Torsional levels of fluoro(fluoromethyl)silane

Let φ be the F–Si–C–F dihedral angle of fluoro(fluoromethyl)silane (SMILES FC[SiH2]F). In cm⁻¹, on 2π-periodic functions,

H = −(d/dφ)F(d/dφ) + V, F = 1.55 + 0.21 cos φ + 0.09 cos 2φ,
V = 393 + 216 cos φ + 164 cos 2φ + 347 cos 3φ + 6 cos 4φ.

V was fitted to MP2/def2-TZVPP energies along a relaxed scan (rms error 0.8 cm⁻¹), and F to the inverse reduced moment of inertia; the rounded numbers define H. Let E₀ < E₁ < … be the levels whose states are even in φ. Bound the ground level E₀ and the spacings above it, and find what they prove about the shape of fluoro(fluoromethyl)silane. All claims are about this model, not about experiment.

Bounds, including derived ones, the tabulated min U and any figure marked "at least", are rounded outwards (lower ones down, upper ones up). Percentages come from the printed numbers.

Between 0° and 180°, V peaks at 0° (1126.0) and 122° (548.1). The well at 68° has V = 39.095 and V″ = 3258.43, so its harmonic quantum is √(2·1.56583·3258.43) = 101.016 and its harmonic ground level 89.603. The well at 180° has V = 0.000 and V″ = 2587.00, so its harmonic quantum is √(2·1.43000·2587.00) = 86.016 and its harmonic ground level 43.008.

For any S(φ), Barta's inequality with exp S gives E₀ ≥ min U, where U = V − (FS′)′ − FS′². A cosine series S makes U a polynomial in cos φ, whose minimum is checked by Sturm's theorem.

S = −4.8 cos φ gives U ≈ 375.7 + 207.6 cos φ + 179.8 cos 2φ + 347.6 cos 3φ + 6.5 cos 4φ, with the minima 6.8 at 68° and 6.9 at 180°.

S = −4.6 cos φ + 2.9 cos 2φ gives a U with the minima 23.4 at 68° and 23.2 at 180°.

S = −6.3 cos φ + 2.6 cos 2φ − 1.392 cos 3φ gives a U with the minima 41.346 at 68° and 41.342 at 172°.

cosines in S | best min U found | distance to the upper bound 42.103135, relative to the zero-point energy 42.1 | time
1 | 6.7 | 84% | 80 ms
2 | 23.1 | 45% | 90 ms
3 | 41.34 | 1.8% | 100 ms
4 | 42.088 | 0.036% | 200 ms
6 | 42.10291 | 0.00053% | 400 ms

Excited levels need another argument. Keep cos mφ for m ≤ M. Within the omitted waves H ≥ 1.39m², and only the first 4 of them couple back, so a finite matrix bounds every level from below. That floor passes E₁ only from m ≈ √(88.70/1.39) = 8.0. The upper ends are Ritz values, and the results after this table use M = 30.

M | E₀ | E₁ | time
6 | [−69, 61] | [−7, 114] | 6 ms
12 | [40.7, 42.6] | [76, 90] | 10 ms
18 | [42.1018, 42.1048] | [88.6939, 88.7022] | 10 ms
24 | [42.103134, 42.103136] | [88.698099, 88.698102] | 20 ms
30 | [42.103134, 42.103135] | [88.698100, 88.698101] | 30 ms

In this table Barta's bound with 4 cosines is passed at M = 18. The lowest harmonic level, 43.008, is too high by at least 0.90.

With E₁ in [88.698100, 88.698101], the spacing E₁ − E₀ is 46.594 to 46.595. The same truncation works in the other sector, where the bounds are subtracted before rounding. Among sin mφ, the lowest level is 46.594 to 46.595 above E₀. E₀ is about 506.0 below the lowest peak, at 122°.

Which levels belong to the well at 68°? A Ritz vector's residual, over the certified distance to the neighbouring levels, bounds the error in any probability (Davis–Kahan), here by 3×10⁻⁵. The weights from 0° to 122°, with its symmetric images, are:

level | energy | weight
E₀ | [42.103134, 42.103135] | ≤ 0.001
E₁ | [88.698100, 88.698101] | ≥ 0.999

So E₁ is the first of these levels to lie mostly in that range, and it is below the well's rim, 548.1. That conformer of fluoro(fluoromethyl)silane is 46.594 to 46.595 cm⁻¹ above the ground level. Against the well at 180°, the minima alone would say 39.10, and the harmonic levels 46.60.

Gaps and ratios use the printed bounds unless stated. Intermediate decimals and uncertified values are each rounded from full precision.